A moment bootstrap for the spinless t–V model on a branched chain with four sites per cell at n = 1/2

Spinless fermions move on an infinite one-dimensional lattice with sites A, B, C and D in each cell. Each cell's bonds, with the far end's cell offset in brackets, are of four types:
  α: A–C
  β: A–D
  γ: B–D
  δ: D–D(1)
Coordination numbers are 2 for A, 1 for B and C, and 4 for D.

  H = Σ_bonds [−t T_ij + V q_i q_j],

with T_ij = c†_i c_j + h.c. and q_i = n_i − ½. Here t = 1 and V = 1. There are n = 1/2 fermions per site, or 2 per cell, and e is the ground-state energy per site. Which families of operators raise the lower bound on e most?

Bounds on e are rounded outwards (lower ones down, upper ones up), and a tiny safety margin can shift even round values. Gaps and percentages come from the rounded bounds.

For any operators O_a, the matrix ⟨O_a† O_b⟩ is positive semidefinite. The expectation values (moments) of a ground state averaged over the symmetries of H, particle–hole included, obey this. So the least energy of all symmetric moments that do, and that have the given density, is a lower bound, which a sum of squares certifies. Sites are named by position, so B1 is site B of cell 1. The equations of motion
  [c(A0), H] = −[c(C0) + c(D0)] + [q(C0) + q(D0)] c(A0),
  [c(B0), H] = −c(D0) + q(D0) c(B0),
  [c(C0), H] = −c(A0) + q(A0) c(C0)
suggest which O to try.

Positive density matrices on single bonds, kept throughout, give e ≥ −1.250001. At that optimum the amplitudes g = ⟨c†_i c_j⟩ around site D have Σg² = 4 × 0.500² ≈ 1.000, above Pauli's limit ⟨n⟩(1 − ⟨n⟩) = 0.500 × 0.500 ≈ 0.250. Operators are taken from windows: those of radius 0 to 6, counted in bonds, around the sites D0 D1 hold 2, 8, 16, 24, 32, 40 and 48 sites. Taking as O every c_i and c†_i in the largest window gives −0.854467. With windows of radius 0, 1, 2, 3, 5 and 6 this bound is −1.250001, −0.895285, −0.854759, −0.854480, −0.854467 and −0.854467.

Upper bounds come from trial states. Uncorrelated sites, filled at random, have energy 0. A Hartree–Fock state with about equal densities on equivalent sites gives e ≤ −0.713557. Matrix-product states of bond dimension 16 and 40 give e ≤ −0.720605 and −0.720610. A gap is the distance from a lower bound to −0.720610, relative to the energy 0.720610 gained over the uncorrelated sites.

Each round now tries every remaining family and keeps the best. One-site operators fill the window of radius 5, and the others that of radius 4, which has 31 bonds. Here a pair i, j is a bond; a triple i, j, k is any three connected sites; l is two bonds from i. Adjoints are included. The 6-site ρ is the density matrix of the sites A0 B0 C0 D0 A1 D1. A ground state also has ⟨[H, O]⟩ = 0, which is tried for number-conserving O of low degree whose equation needs no new moments. Trials above a size limit were skipped. Each entry is the rise of the rounded lower bound, in percent of the distance 0.133857 from −0.854467 to the upper bound, and 0 stands for anything under 0.05.
family | new moments at first | round 1 | round 2 | round 3 | round 4
{n_i, c†_i c_j} | 231 | 82.6 | 1.2 | 0.1 | kept
c_i c_j | 72 | 0 | 0 | 0 | not tried
q_i c_j | 273 | 97.7 | kept | kept | kept
q_i q_j | 72 | 0 | 0 | 0 | not tried
c†_i c_j c_k | 1213 | 0 | not tried | not tried | not tried
q_i q_j c_k | 1201 | 92.1 | not tried | not tried | not tried
c†_i c_l | 387 | 0 | 0 | not tried | not tried
c_i c_l | 204 | 0 | 0 | 0 | not tried
q_i c_l | 644 | 0 | 1.6 | kept | kept
6-site ρ | 233 | 76.7 | 0.6 | 0.1 | not tried
⟨[H, O]⟩ = 0 | 0 | no equations | 0.2 | 0.1 | 0.2
Once q_i c_j is in, the gain from q_i c_l grows from 0% to 1.6%. Most of what {n_i, c†_i c_j} offered in round 1 is also supplied by q_i c_j. Most of what 6-site ρ offered in round 1 is also supplied by q_i c_j.

In the ladder each row adds to those above it. The last columns are some uncertified means at one optimum. Sums and limits use their unrounded values.
added | moments | largest matrix | seconds for this solve alone | lower bound | gap | T_ij on β | q_i q_j on β | T_ij on γ | T_ij on δ | q_i q_j on δ | Σg² | Pauli's limit
bonds only | 8 | 2 | <0.1 | −1.250001 | 73% | 1.000 | −0.250 | 1.000 | 1.000 | −0.250 | 1.000 | 0.250
c_i | 66 | 48 | <0.1 | −0.854467 | 19% | 0.391 | −0.250 | 0.781 | 0.332 | −0.250 | 0.246 | 0.250
q_i c_j | 339 | 110 | 0.3 | −0.723706 | 0.43% | 0.340 | −0.062 | 0.802 | 0.298 | −0.060 | 0.234 | 0.250
q_i c_l | 1332 | 218 | 4 | −0.721568 | 0.13% | 0.339 | −0.056 | 0.810 | 0.297 | −0.050 | 0.237 | 0.250
{n_i, c†_i c_j} | 1536 | 218 | 5 | −0.721388 | 0.11% | 0.339 | −0.055 | 0.811 | 0.297 | −0.048 | 0.237 | 0.250
⟨[H, O]⟩ = 0 | 1536 | 218 | 5 | −0.721095 | 0.067% | 0.338 | −0.054 | 0.817 | 0.295 | −0.046 | 0.239 | 0.250

From the bound −0.721095 after round 4, leaving out c_i costs 0.011867; q_i c_j costs 0.010082; q_i c_l costs 0.000748; {n_i, c†_i c_j} costs 0.000309; ⟨[H, O]⟩ = 0 costs 0.000293.

Result: −0.721095 ≤ e ≤ −0.720610, a gap of 0.067%.